Traces of powers of H for the transverse-field Ising model on a triangle

Each site has a spin ½ with Pauli matrices X, Y, Z, and a string is a product of these. From symmetries and four moments of the spectrum, bound the lowest eigenvalue E₀ of
  (a) H = Z₁Z₂ + 3Z₁Z₃ + 3Z₂Z₃ − X₁ − 2X₂ − X₃
  (b) H = −Z₁Z₂ − Z₁Z₃ − Z₂Z₃ − 2X₁ − 2X₂ − 2X₃
  (c) H = Z₁Z₂ + Z₁Z₃ + Z₂Z₃ − 4X₁ − 4X₂ − 4X₃

Bounds are rounded outwards (lower ones down, upper ones up). Percentages come from the rounded numbers as printed.

(a) Let τ be the trace divided by 8, which picks out the constant term. Then τ(H) = 0 and τ(H²) = 1 + 9 + 9 + 1 + 4 + 1 = 25. The commuting pairs give
  2(Z₁Z₂)(3Z₁Z₃) = 6Z₂Z₃
  2(Z₁Z₂)(3Z₂Z₃) = 6Z₁Z₃
  2(Z₁Z₂)(−X₃) = −2Z₁Z₂X₃
  2(3Z₁Z₃)(3Z₂Z₃) = 18Z₁Z₂
  2(3Z₁Z₃)(−2X₂) = −12Z₁X₂Z₃
  2(3Z₂Z₃)(−X₁) = −6X₁Z₂Z₃
  2(−X₁)(−2X₂) = 4X₁X₂
  2(−X₁)(−X₃) = 2X₁X₃
  2(−2X₂)(−X₃) = 4X₂X₃
so H² = 25 + 6Z₂Z₃ + 6Z₁Z₃ − 2Z₁Z₂X₃ + 18Z₁Z₂ − 12Z₁X₂Z₃ − 6X₁Z₂Z₃ + 4X₁X₂ + 2X₁X₃ + 4X₂X₃. Pairing equal strings, τ(H³) = 18 + 3·6 + 3·6 = 54 and τ(H⁴) = 25² + 6² + 6² + 2² + 18² + 12² + 6² + 4² + 2² + 4² = 1241.

By Samuelson's inequality, a value taken by a fraction w of a list is within √(variance·(1/w − 1)) of its mean. With w = 1/8, E₀ ≥ −√(25·7) = −5√7 ≥ −13.2288.

The same inequality holds for the spectrum of (H − 5/2)². For (H − a)², the mean is τ(H²) + a² and the variance is τ(H⁴) − τ(H²)² − 4aτ(H³) + 4a²τ(H²). Here the mean is 25 + 25/4 = 125/4 and the variance is 1241 − 625 − 540 + 625 = 701. So (E₀ − 5/2)² ≤ 125/4 + √(701·7) = 125/4 + √4907, and E₀ ≥ −7.5648.

The best mixed state proportional to (H − b)² has as its energy the lower root of τ(H²)x² − τ(H³)x − τ(H²)². From 25x² − 54x − 625 = 0, E₀ ≤ −4.0353. To do better, take the state (unnormalized, with Z = 1 on ↑):
  |↑↑↑⟩ + 6|↑↑↓⟩ + 2|↑↓↑⟩ + 3|↑↓↓⟩ + 3|↓↑↑⟩ + 2|↓↑↓⟩ + 6|↓↓↑⟩ + |↓↓↓⟩ on sites 1, 2 and 3, with ⟨X₁⟩ = 3/5, ⟨X₂⟩ = 4/5, ⟨X₃⟩ = ⟨Z₁Z₂⟩ = 12/25, ⟨Z₁Z₃⟩ = −4/5, ⟨Z₂Z₃⟩ = −3/5
This gives ⟨H⟩ = 12/25 + 3·(−4/5) + 3·(−3/5) − 3/5 − 2·(4/5) − 12/25 = −32/5 = −6.4.

Hence −7.5648 ≤ E₀ ≤ −6.4, a gap of 18% of the trial energy's depth below the spectrum's mean (at 0). Numerically (uncertified) E₀ ≈ −6.4062, so the lower bound has over 99% of the slack.

(b) Here τ(H²) = 1 + 1 + 1 + 4 + 4 + 4 = 15. The commuting pairs give
  2(−Z₁Z₂)(−Z₁Z₃) = 2Z₂Z₃
  2(−Z₁Z₂)(−Z₂Z₃) = 2Z₁Z₃
  2(−Z₁Z₂)(−2X₃) = 4Z₁Z₂X₃
  2(−Z₁Z₃)(−Z₂Z₃) = 2Z₁Z₂
  2(−Z₁Z₃)(−2X₂) = 4Z₁X₂Z₃
  2(−Z₂Z₃)(−2X₁) = 4X₁Z₂Z₃
  2(−2X₁)(−2X₂) = 8X₁X₂
  2(−2X₁)(−2X₃) = 8X₁X₃
  2(−2X₂)(−2X₃) = 8X₂X₃
so H² = 15 + 2Z₂Z₃ + 2Z₁Z₃ + 4Z₁Z₂X₃ + 2Z₁Z₂ + 4Z₁X₂Z₃ + 4X₁Z₂Z₃ + 8X₁X₂ + 8X₁X₃ + 8X₂X₃. Pairing equal strings, τ(H³) = −2 − 2 − 2 = −6 and τ(H⁴) = 15² + 2² + 2² + 4² + 2² + 4² + 4² + 8² + 8² + 8² = 477.

With w = 1/8, E₀ ≥ −√(15·7) = −√105 ≥ −10.2470.

The same inequality holds for the spectrum of (H − 3/2)². Here the mean is 15 + 9/4 = 69/4 and the variance is 477 − 225 + 36 + 135 = 423. So (E₀ − 3/2)² ≤ 69/4 + √(423·7) = 69/4 + 3√329, and E₀ ≥ −6.9656.

From 15x² + 6x − 225 = 0, E₀ ≤ −1/5 − 2√94/5 ≤ −4.0781. To do better, take the state:
  5|↑↑↑⟩ + 3|↑↑↓⟩ + 3|↑↓↑⟩ + 3|↑↓↓⟩ + 3|↓↑↑⟩ + 3|↓↑↓⟩ + 3|↓↓↑⟩ + 5|↓↓↓⟩ on sites 1, 2 and 3, with ⟨X₁⟩ = ⟨X₂⟩ = ⟨X₃⟩ = 12/13, ⟨Z₁Z₂⟩ = ⟨Z₁Z₃⟩ = ⟨Z₂Z₃⟩ = 4/13
This gives ⟨H⟩ = −4/13 − 4/13 − 4/13 − 2·(12/13) − 2·(12/13) − 2·(12/13) = −84/13 ≤ −6.4615.

Hence −6.9656 ≤ E₀ ≤ −6.4615, a gap of 7.8% of the trial energy's depth below the spectrum's mean (at 0). Numerically E₀ ≈ −6.4641, so the lower bound has over 99% of the slack.

(c) Here τ(H²) = 1 + 1 + 1 + 16 + 16 + 16 = 51. The commuting pairs give
  2(Z₁Z₂)(Z₁Z₃) = 2Z₂Z₃
  2(Z₁Z₂)(Z₂Z₃) = 2Z₁Z₃
  2(Z₁Z₂)(−4X₃) = −8Z₁Z₂X₃
  2(Z₁Z₃)(Z₂Z₃) = 2Z₁Z₂
  2(Z₁Z₃)(−4X₂) = −8Z₁X₂Z₃
  2(Z₂Z₃)(−4X₁) = −8X₁Z₂Z₃
  2(−4X₁)(−4X₂) = 32X₁X₂
  2(−4X₁)(−4X₃) = 32X₁X₃
  2(−4X₂)(−4X₃) = 32X₂X₃
so H² = 51 + 2Z₂Z₃ + 2Z₁Z₃ − 8Z₁Z₂X₃ + 2Z₁Z₂ − 8Z₁X₂Z₃ − 8X₁Z₂Z₃ + 32X₁X₂ + 32X₁X₃ + 32X₂X₃. Pairing equal strings, τ(H³) = 2 + 2 + 2 = 6 and τ(H⁴) = 51² + 2² + 2² + 8² + 2² + 8² + 8² + 32² + 32² + 32² = 5877.

With w = 1/8, E₀ ≥ −√(51·7) = −√357 ≥ −18.8945.

The same inequality holds for the spectrum of (H − 7/2)². Here the mean is 51 + 49/4 = 253/4 and the variance is 5877 − 2601 − 84 + 2499 = 5691. So (E₀ − 7/2)² ≤ 253/4 + √(5691·7) = 253/4 + 7√813, and E₀ ≥ −12.7125.

From 51x² − 6x − 2601 = 0, E₀ ≤ −7.0828. To do better, take the state:
  4|↑↑↑⟩ + 5|↑↑↓⟩ + 5|↑↓↑⟩ + 5|↑↓↓⟩ + 5|↓↑↑⟩ + 5|↓↑↓⟩ + 5|↓↓↑⟩ + 4|↓↓↓⟩ on sites 1, 2 and 3, with ⟨X₁⟩ = ⟨X₂⟩ = ⟨X₃⟩ = 90/91, ⟨Z₁Z₂⟩ = ⟨Z₁Z₃⟩ = ⟨Z₂Z₃⟩ = −9/91
This gives ⟨H⟩ = −9/91 − 9/91 − 9/91 − 4·(90/91) − 4·(90/91) − 4·(90/91) = −1107/91 ≤ −12.1648.

Hence −12.7125 ≤ E₀ ≤ −12.1648, a gap of 4.5% of the trial energy's depth below the spectrum's mean (at 0). Numerically E₀ ≈ −12.1652, so the lower bound has over 99% of the slack.